Relaxation rate of a birth–death process with stimulated and spontaneous emission

A count n = 0, 1, 2, … rises by one at rate b(n) = n(n − 1) + 0.5(n + 1) (pairwise autocatalysis + stimulated and spontaneous emission) and falls by one at rate d(n) = 0.1n(n − 1)(n − 2) + 0.1n(n + 6) (three-body loss + recombination with an excess partner). Bound the generator's gap Δ, with no cut-off on n.

Bounds are rounded outwards (lower ones down, upper ones up), and the constant B in Hardy's inequality is rounded up. Percentages come from the printed bounds.

For any observable f, the differences f(n+1) − f(n) decay under a tridiagonal matrix whose row n is −d(n), a(n) = b(n) + d(n+1), −b(n+1). Constants drop out, so its lowest level is Δ. A positive trial vector with successive ratios v(n) gives Chen's Barta-type bound Δ ≥ inf κ(n), κ = a(n) − d(n)/v(n−1) − b(n+1)v(n).
With v = 1, κ = 0.3n² − 2.1n + 0.2, and runs 0.2, −1.6, −2.8, −3.4, −3.4, −2.8, …. Its least value is at n = 3, and gives no bound.

From π(n+1)/π(n) = b(n)/d(n+1), the equilibrium π runs 0.092, 0.066, 0.041, 0.044, 0.055, 0.069, 0.082, 0.092, 0.094, 0.089, 0.078, 0.063, 0.048, 0.034, 0.022, 0.014, 0.0082, 0.0045, 0.0024, …, with median 7 and peaks at 0 and 8. Hardy's inequality gives Δ ≥ 1/(4B), where B is the largest product of a tail's probability and the resistance Σ1/(πb) between it and the median. From the unrounded π, the largest on each side are 0.09218 × 48.95 for n ≤ 0 and 0.2764 × 0.5582 for n ≥ 10. So Δ ≥ 1/(4 × 4.52) ≥ 0.0553.

To force κ ≥ x, take p(n) = b(n+1)v(n) from the pivots p(n) = a(n) − x − b(n)d(n)/p(n−1):
n | b | d | a | p at x = 0.211, rounded down | at 0.212, up
0 | 0.5 | 0 | 1.2 | 0.989 | 0.988
1 | 1 | 0.7 | 2.6 | 1.6812 | 1.6795
2 | 3.5 | 1.6 | 6.8 | 3.258 | 3.2537
3 | 8 | 3.3 | 14.4 | 6.0858 | 6.0742
4 | 14.5 | 6.4 | 26 | 10.54 | 10.511
5 | 23 | 11.5 | 42.2 | 16.894 | 16.824
6 | 33.5 | 19.2 | 63.6 | 25.316 | 25.157
7 | 46 | 30.1 | 90.8 | 35.896 | 35.55
8 | 60.5 | 44.8 | 124.4 | 48.681 | 47.947
9 | 77 | 63.9 | 165 | 63.716 | 62.169
10 | 95.5 | 88 | 213.2 | 81.091 | 77.809
11 | 116 | 117.7 | 269.6 | 101.02 | 93.918
12 | 138.5 | 153.6 | 334.8 | 124 | 108.08
13 | 163 | 196.3 | 409.4 | 151.14 | 113.14
14 | 189.5 | 246.4 | 494 | 184.85 | 81.089
15 | 218 | 304.5 | 589.2 | 229.88 | −229.63
16 | 248.5 | 371.2 | 695.6 | 294.12 | –
17 | 281 | 447.1 | 813.8 | – | –
As p(16) ≥ b(17), continue with v = 1. Then κ(17 + j) − 0.211 ≥ 0.3j² + 8.1j + 50.989 ≥ 0, so Δ ≥ 0.211. The pivot −229.63 shows that a finite block has a level at or below 0.212, so Δ ≤ 0.212.

The same two tests, with x optimized:
pivots kept | tail v | Δ ≥ | Δ ≤ | width over the best upper bound | seconds
3 | 1 | none | 0.577 | – | 0.04
7 | 1 | none | 0.267 | – | 0.04
10 | 1 | 0.0744 | 0.226 | 72% | 0.03
13 | 1 | 0.2057 | 0.2145 | 4.2% | 0.03
16 | 1 | 0.21085 | 0.21179 | 0.44% | 0.03
20 | 1 | 0.211256 | 0.211294 | 0.018% | 0.04
23 | 1 | 0.211266 | 0.211270 | 0.0019% | 0.04

So 0.211266 ≤ Δ ≤ 0.211270, a width of 0.0019% of the upper bound. Hardy reaches 26% of that bound. The test function n has ⟨b⟩/Var n ≈ 61.6/17.8, about 16.4 times that bound (uncertified).